Dicke model of 4 qubits

N = 4 qubits with Pauli matrices X, Y, Z couple to an untruncated mode through q = a + a† and y = ΣXᵢ/√N. In units of a's quantum,
H = a†a + 0.5ΣZᵢ + 0.2qy.
Enclose the ground energy E over all spin sectors, and ⟨q²⟩.

Bounds and percentage ranges are rounded outwards (lower ends down, upper ends up). Gaps and percentage errors come from the printed numbers.

With |A|² = A†A, a†a = |a − a†|²/4 + q²/4 − 1/2, so the commuting coordinates x = (q, y) have the potential xᵀKx/4, with K = [1, 0.4; 0.4, 0]. The qubits' splitting is Δ = 1. If their total spin were an oscillator (Holstein–Primakoff), the squared frequencies would be the eigenvalues of diag(1, 1)(K + diag(0, 1)), so z² − 2z + 0.84 = 0 and z ≈ 0.600, 1.40. The unrounded roots estimate E as (Σ√z − 2)/2 − 2 ≈ −2.021094. A product state with ⟨X⟩ = 0, and each mode in its best Gaussian state, gives E ≤ −2.000000. Ritz's method on 405 permutation-symmetric states about it gives E ≤ −2.020847, a gain of C ≈ 0.0208.

From below, subtract |A|²/4 for one operator A on each mode and each qubit, as if the ground state were a Gaussian in x.
For a: A = (a − a†) + 0.979q + 0.204y. Its commutator leaves (0.979 − 1)/2 = −0.0105.
For a qubit: A = −icY + 1.009(X − y/√4) + (0.203q + 0.987y)/√4. Its own X has the weight 1.009 + (0.987 − 1.009)/4 = 1.0035, so c = 1/1.0035 ≈ 0.996512 makes the commutator supply 0.5Z. In the sum over the group, Σ(X − y/√N)² = N − y² and its cross terms cancel, so the group costs 4(c² + 1.009²)/4 ≤ 2.011118.
Let W's rows be the linear forms in x that end each A. What is left of K is
K + diag(0, 1.009²) − WᵀW = [0.00035, −0.000077; −0.000077, 0.002296].
That is positive semidefinite, with the nonzero pivots 3.5e-4, 0.0023, so E ≥ −0.0105 − 2.011118 = −2.021618.

With more digits, and with parts of W left out:
restriction | lower bound | gap/C | time
no x in the mode's A (adiabatic) | −2.501 | 23 | 9 ms
W diagonal | −2.221 | 9.6 | 9 ms
no q in the qubits' A | −2.042 | 1.0 | 8 ms
no y in the mode's A | −2.042 | 1.0 | 9 ms
no restriction | −2.020912 | 0.0031 | 9 ms
The oscillator estimate is too low by 0.87% to 1.2% of C.

Re-optimized squares give H + 0.01q² ≥ −2.010365 and H − 0.01q² ≥ −2.031707. Subtracting E ≤ −2.020847 and dividing shows 1.0482 ≤ ⟨q²⟩ ≤ 1.086 in the ground state, where a's vacuum has 1.

With one thing changed, and C taken afresh in each row:
change | product state's energy (⟨X⟩ = 0) | oscillator estimate | E | gap/C
mode–qubit couplings × 0.25 | −2.0000000 | −2.0012539 | [−2.0012536, −2.0012531] | 4.0e-4
× 0.5 | −2.0000000 | −2.0050638 | [−2.0050542, −2.0050507] | 6.9e-4
× 0.75 | −2.000000 | −2.011582 | [−2.011530, −2.011511] | 0.0017
× 1.5 | −2.00000 | −2.05132 | [−2.05009, −2.04964] | 0.0091
× 2 | −2.0000 | −2.1056 | [−2.0989, −2.0965] | 0.025
each N × 4 | −8.000000 | −8.021094 | [−8.021048, −8.021030] | 8.6e-4
each N × 20 | −40.0000000 | −40.0210937 | [−40.0210849, −40.0210809] | 1.9e-4